Six impenetrable particles of unequal masses

Point particles of masses 1, 2, 6, 4, 1 and 4 keep that order in a hard box of length 1. H = −Σ(1/mᵢ)∂ᵢ², and ψ vanishes at every contact, so this is a billiard in a 6-simplex. Bound its ground energy E, in units of π².

Bounds are rounded outwards (lower ones down, upper ones up). Percentages come from the printed bounds.

Equal masses m are free fermions with E = 91/m, and adding mass lowers E, so 91/6 ≤ E ≤ 91.

Let s₀, …, s₆ be the gaps. Their product φ is positive, and its local energy Hφ/φ, whose minimum is a lower bound (Barta), is 2/(s₀s₁) + 1/(s₁s₂) + 1/(3s₂s₃) + 1/(2s₃s₄) + 2/(s₄s₅) + 1/(2s₅s₆). Apply AM–GM with the weights (8, 4, 3, 3, 7, 4)/29. The resulting monomial is least at s = (8, 12, 7, 6, 10, 11, 4)/58, so π²E ≥ 8×29³/(4⁴·6⁶·7¹⁴·8²⁰·10¹⁰·11¹¹·12¹⁵·16⁴·18³)^(1/29), or E ≥ 26.74.

Dropping the kinetic energy of every (k + 1)-th particle turns it into a wall that may stand anywhere. A block between walls costs e/length², and by Hölder the blocks together cost at least (Σ∛e)³. Unequal blocks are triangles and tetrahedra, certified by finite elements. Their e and all cube roots are rounded down.

k | frozen particles | blocks' masses and e | cost
1 | 1, 3, 5 | (2) 1/2; (4) 1/4; (4) 1/4 | (0.793 + 0.629 + 0.629)³ ≥ 8.627
1 | 2, 4, 6 | (1) 1; (6) 1/6; (1) 1 | (1 + 0.550 + 1)³ ≥ 16.58
2 | 1, 4 | (2, 6) 1.555; (1, 4) 2.812 | (1.158 + 1.411)³ ≥ 16.95
2 | 2, 5 | (1) 1; (6, 4) 1.031; (4) 1/4 | (1 + 1.010 + 0.629)³ ≥ 18.37
2 | 3, 6 | (1, 2) 3.643; (4, 1) 2.812 | (1.538 + 1.411)³ ≥ 25.64
3 | 1, 5 | (2, 6, 4) 4.173; (4) 1/4 | (1.609 + 0.629)³ ≥ 11.20
3 | 2, 6 | (1) 1; (6, 4, 1) 5.678 | (1 + 1.784)³ ≥ 21.57
3 | 3 | (1, 2) 3.643; (4, 1, 4) 6.027 | (1.538 + 1.819)³ ≥ 37.83
3 | 4 | (1, 2, 6) 6.832; (1, 4) 2.812 | (1.897 + 1.411)³ ≥ 36.19

Each particle moves in k of its k + 1 rows, so E ≥ 8.627 + 16.58 ≥ 25.20, E ≥ (16.95 + 18.37 + 25.64)/2 ≥ 30.48 and E ≥ (11.20 + 21.57 + 37.83 + 36.19)/3 ≥ 35.59. From above, try Πsᵃ, with a power a for each gap.

gap | adjacent Σ1/m | a | Σ(1/m)/(2a − 1) | mean s
s₀ | 1 | 3/2 | 1/2 | 4/26.5 = 0.151
s₁ | 1 + 1/2 = 3/2 | 7/4 | 3/5 | 4.5/26.5 = 0.170
s₂ | 1/2 + 1/6 = 2/3 | 5/4 | 4/9 | 3.5/26.5 = 0.132
s₃ | 1/6 + 1/4 = 5/12 | 5/4 | 5/18 | 3.5/26.5 = 0.132
s₄ | 1/4 + 1 = 5/4 | 3/2 | 5/8 | 4/26.5 = 0.151
s₅ | 1 + 1/4 = 5/4 | 3/2 | 5/8 | 4/26.5 = 0.151
s₆ | 1/4 | 1 | 1/4 | 3/26.5 = 0.113

With Σ(2a + 1) = 26.5 and the fourth column's sum, Dirichlet's integral gives π²E ≤ 25.5×24.5×(299/90)/4. A polynomial factor improves on it:

degree | terms | E ≤ | excess over 37.83 | time
0 | 1 | 52.58 | 39% | 6 ms
1 | 7 | 51.31 | 36% | 5 ms
2 | 28 | 47.16 | 25% | 7 ms
3 | 84 | 46.31 | 22% | 20 ms

So 37.83 ≤ E ≤ 46.31, where the lower bound is the cost of freezing particle 3, since each row is a bound by itself. The last trial state has the mean gaps (0.150, 0.174, 0.134, 0.117, 0.163, 0.163, 0.099).